An exciton in a dielectric quantum well

Both carriers lie in the midplane of a slab of width L = 0.5, with 3/2 times its surroundings' permittivity, so v = 1/r + 2Σ 0.2ⁿ/√(r² + 0.25n²) over n ≥ 1. In excitonic units the relative motion in the continuum plane has H = −½∇² + V, with V = −v. Enclose E, the lowest level with angular momentum m = 2.

Bounds are rounded outwards (lower ones down, upper ones up), and coefficients so as to lower each tangent and raise the parabola. Gaps and percentages come from the printed numbers.

On radial functions, with measure r dr, H = −½(d²/dr² + (1/r)d/dr) + 2/r² + V. Near 0, v ≈ 1/r + 0.8926, and far out v ≈ 1.5/r − (15/128)/r³. Since V ≥ −1.5/r, the Coulomb level with no nodes, n = 5/2, gives E ≥ −1.5²/(2·2.5²) = −9/50. V is convex in 1/r, so it lies above its tangent at r = 4.3, −0.0028 − 1.483/r. Hence E ≥ −0.0028 − 1.483²/(2·2.5²) ≥ −0.1788. V is concave in r², so it lies below the parabola −0.3736 + 0.003451r² that touches at r = 6. Its frequency is ω = √0.006902, so E ≤ −0.3736 + 3ω ≤ −0.1243.

The positive function ψ = r² (r + 0.26)^(0.026) exp(−0.59r) has
  Hψ/ψ = V − 0.17405 + 1.225/r + 0.26534/(r + 0.26) + 0.012662/(r + 0.26)².
Interval arithmetic shows that this exceeds −0.181 everywhere, so by Barta's theorem E does too.
Some values, each from the unrounded v:
r | r·v | V | tangent | parabola | Hψ/ψ
0.2 | 1.17 | −5.83 | −7.42 | −0.373 | 0.754
0.5 | 1.32 | −2.65 | −2.97 | −0.373 | −0.00221
1 | 1.42 | −1.42 | −1.49 | −0.370 | −0.155
3 | 1.49 | −0.496 | −0.497 | −0.343 | −0.179
4 | 1.49 | −0.373 | −0.374 | −0.318 | −0.178
5 | 1.50 | −0.299 | −0.299 | −0.287 | −0.177
8 | 1.50 | −0.187 | −0.188 | −0.153 | −0.176
10 | 1.50 | −0.150 | −0.151 | −0.0285 | −0.175
30 | 1.50 | −0.0500 | −0.0522 | 2.73 | −0.174

Temple's E ≥ ⟨H⟩ − variance/(ρ − ⟨H⟩) needs a floor ρ under all but one level of m = 2. The tangent at r = 8.2, with n = 7/2, gives −0.0005 − 1.495²/(2·3.5²) ≥ −0.0918. That is used as ρ. The trial φ = r² (1 + 0.33r)exp(−0.73r) has Hφ = r² (0.2467 − 0.0879285r)exp(−0.73r) + (V + 1/r)φ, so ⟨H⟩ ≈ 0.1789 − 0.3558 = −0.1769, the first term being kinetic, with variance 1.58e-4. Subtracting 1.58e-4/0.0851 gives E ≥ −0.1788.

Lehmann's and Ritz's bounds from r² (1 + (α − 0.4)r)exp(−αr), with a geometric sequence of α chosen afresh in each row. The moments (uncertified) are Ritz's, and the variance is that of the mixture with the highest Temple bound. Gaps are relative to the binding at the best upper bound.
functions | first α | ratio | ⟨r⟩ | ⟨v⟩ | variance | lower | upper | gap/binding | seconds, given the α
1 | 0.73 | – | 4.93 | 0.356 | 1.6e-4 | −0.1788 | −0.1769 | 0.011 | 0.007
2 | 0.63 | 1.5 | 5.10 | 0.350 | 2.5e-5 | −0.17759 | −0.17730 | 0.0016 | 0.008
3 | 0.63 | 1.5 | 5.11 | 0.350 | 8.2e-6 | −0.177355 | −0.177308 | 2.7e-4 | 0.01
5 | 0.6 | 1.3 | 5.09 | 0.350 | 7.8e-7 | −0.1773233 | −0.1773219 | 7.9e-6 | 0.01
8 | 0.5 | 1.3 | 5.09 | 0.350 | 1.4e-8 | −0.177322398 | −0.177322362 | 2.0e-7 | 0.02

So −0.177322398 ≤ E ≤ −0.177322362. Half of the variance comes from r < 1.5 with one function, and from r < 11 with 8. Relative to the binding energy, the earlier lower bounds fall short of the best upper one by 1.5% (Coulomb), 0.83% (tangent) and 2.1% (Barta).

Varying L:
L | tangent | parabola | lower | upper
0.175 | −0.18 | −0.1248 | −0.17961 | −0.17960
0.35 | −0.1795 | −0.1246 | −0.17857 | −0.17856
0.5 | −0.1788 | −0.1243 | −0.17733 | −0.17732
0.7 | −0.1775 | −0.1238 | −0.17535 | −0.17534
1.4 | −0.1713 | −0.1214 | −0.16744 | −0.16743